Confining the equilibrium size of ¹Ag in two electrons on six charges 1/2 (2 × 3 ladder)

Two electrons move in the continuum around fixed point charges: X(1), X(2) and X(3) are one row of a square grid of spacing R, and X(4), X(5) and X(6) lie beside them in that order. In atomic units Ĥ = h₁ + h₂ + 1/r₁₂ + C/R, with h = −∇²/2 − (1/2)/r_X(1) − (1/2)/r_X(2) − (1/2)/r_X(3) − (1/2)/r_X(4) − (1/2)/r_X(5) − (1/2)/r_X(6). Here C/R is the centres' exact repulsion, so C is 7·(1/4)/1 + 4·(1/4)/1.414 + 2·(1/4)/2 + 2·(1/4)/2.236 ≈ 2.931. The point group is D2h, with X(1) at (−0.50, −1.00, 0)R and X(2) at (−0.50, 0, 0)R and the others placed by symmetry. E(R) is the lowest level in ¹Ag (totally symmetric). Where is its minimum, with the shape held fixed?

Bounds are rounded outwards (lower ones down, upper ones up), C is rounded down in the bound for small R, and each chord's constant term comes from its rounded slope. Gaps and percentages come from the printed numbers, and the gaps are rounded up.

At each size, h is replaced by certified lower bounds on its levels, and 1/r₁₂ by the smaller (Q r₁₂ Q)⁻¹ on a set Q of orbital pairs. That is Bazley's lower bound on E, and it also gives a ρ below the next level. A normalized ψ of K correlated Gaussians gives the upper bound λ, with residual r = (Ĥ − λ)ψ. For a shift c that makes Ĥ + c positive, (Ĥ − E)(Ĥ − ρ)/(Ĥ + c) ≥ 0. This weighted form of Temple's inequality puts E within the gap μ(ρ + c)/(ρ − λ) of λ, for a certified μ ≥ ⟨r|(Ĥ + c)⁻¹|r⟩, rounded up far enough to cover the rounding of λ. An uncertified scan with a small basis locates the well and guides the choice of sizes. At R = 2.16, where ρ = −0.180 and c = 1.654:

K | λ | weighted gap
8 | −0.5353 | 0.00592·1.474/0.3553 ≤ 0.0246
16 | −0.53722 | 0.00156·1.474/0.35722 ≤ 0.00644
32 | −0.53773 | 0.000313·1.474/0.35773 ≤ 0.00129
64 | −0.537840 | 4.20×10⁻⁵·1.474/0.357840 ≤ 0.000174
128 | −0.5378537 | 5.20×10⁻⁶·1.474/0.3578537 ≤ 0.0000215
256 | −0.53785534 | 7.06×10⁻⁷·1.474/0.35785534 ≤ 0.00000291

The well's lowest upper bound is U = −0.53785534, at R = 2.16. Other sizes, each with its own c, can do with fewer Gaussians where they lie well above that:

R | Bazley | ρ | K | λ | weighted gap | best lower bound L | seconds
0.6 | 0.6908 | 1.904 | 8 | 0.7356 | 0.00722·5.02/1.1684 ≤ 0.0311 | 0.7045 | 8.4
1.4 | −0.4758 | 0.195 | 16 | −0.45839 | 0.00123·2.462/0.65339 ≤ 0.00464 | −0.46303 | 8.7
2 | −0.5464 | −0.144 | 64 | −0.535948 | 4.26×10⁻⁵·1.581/0.391948 ≤ 0.000172 | −0.536120 | 18
2.125 | −0.5471 | −0.172 | 256 | −0.53777795 | 6.69×10⁻⁷·1.499/0.36577795 ≤ 0.00000275 | −0.53778070 | 170
2.15 | −0.5470 | −0.177 | 256 | −0.53785016 | 9.22×10⁻⁷·1.49/0.36085016 ≤ 0.00000381 | −0.53785397 | 150
2.16 | −0.5471 | −0.180 | 256 | −0.53785534 | 7.06×10⁻⁷·1.474/0.35785534 ≤ 0.00000291 | −0.53785825 | 170
2.168 | −0.5468 | −0.181 | 256 | −0.53784999 | 7.97×10⁻⁷·1.478/0.35684999 ≤ 0.00000331 | −0.53785330 | 150
2.195 | −0.5464 | −0.185 | 256 | −0.53777215 | 7.08×10⁻⁷·1.47/0.35277215 ≤ 0.00000296 | −0.53777511 | 160
2.35 | −0.5434 | −0.211 | 64 | −0.535769 | 4.63×10⁻⁵·1.372/0.324769 ≤ 0.000196 | −0.535965 | 19
3.3 | −0.5017 | −0.301 | 16 | −0.49675 | 0.00175·1.081/0.19575 ≤ 0.00967 | −0.5017 | 10
7 | −0.3610 | −0.321 | 8 | −0.3539 | 0.00887·0.861/0.0329 ≤ 0.2322 | −0.3610 | 19
15 | −0.2856 | −0.281 | 8 | −0.2823 | 0.000224·1.254/0.0013 ≤ 0.2161 | −0.2856 | 15
32 | −0.2653 | −0.264 | 8 | −0.26504 | 0.000157·1.375/0.00104 ≤ 0.20758 | −0.2653 | 17

Scaling lengths by R turns R²Ĥ into a kinetic energy plus R times a fixed potential, so R²E is concave and lies above its chords. Between sizes a and b, R²(E − U) is therefore at least its own chord less |U|(R − a)(b − R). Give each size with L > U the reach w = R√((L − U)/|U|), rounded down. By Cauchy–Schwarz, E stays above U between two sizes whose reaches add up to more than the step between them:

R | L − U | w | w + next w, against the step
0.6 | 1.24235534 | 0.911 | 1.433 > 0.8
1.4 | 0.07482534 | 0.522 | 0.635 > 0.6
2 | 0.00173534 | 0.113 | 0.138 > 0.125
2.125 | 0.00007464 | 0.025 | 0.02843 > 0.025
2.15 | 0.00000137 | 0.00343 | —
2.16 | −0.00000291 | no reach | —
2.168 | 0.00000204 | 0.00422 | 0.03102 > 0.027
2.195 | 0.00008023 | 0.0268 | 0.1658 > 0.155
2.35 | 0.00189034 | 0.139 | 0.994 > 0.95
3.3 | 0.03615534 | 0.855 | 4.865 > 3.7
7 | 0.17685534 | 4.01 | 14.21 > 8
15 | 0.25225534 | 10.2 | 32.9 > 17
32 | 0.27255534 | 22.7 | —

For small R, uniting the centres and dropping the electrons' repulsion (1s², charge 3) gives E ≥ −9 + 2.9307/R, which is at least 0.76 up to R = 0.3. Its reach there is 0.466, and 1.377 > 0.3 joins it to R = 0.6. For large R, the lowest level of h is above −0.1941 at R = 32 and never falls on stretching (Lieb and Simon), so from there on E ≥ −0.3882 > U. Over all R, then, E is lowest between R = 2.15 and 2.168 (±0.42%). The chords there, rounded down to R²E ≥ 2.50208712 − 2.32014749R and 2.51244380 − 2.32494225R, keep E above −0.5378595 and −0.5378585, so that minimum is in [−0.5378595, −0.53785534]. The minimum is between 0.28785534 and 0.2878595 below separated centres with one 1s electron on a charge 1/2 and one 1s electron on another charge 1/2 (−1/8 − 1/8 = −0.25), a depth known to ±0.00072%. Other ways of breaking up, or of changing shape, may lie lower. Bazley's bounds alone first exceed U at R = 1.4 and 3.3, going outwards.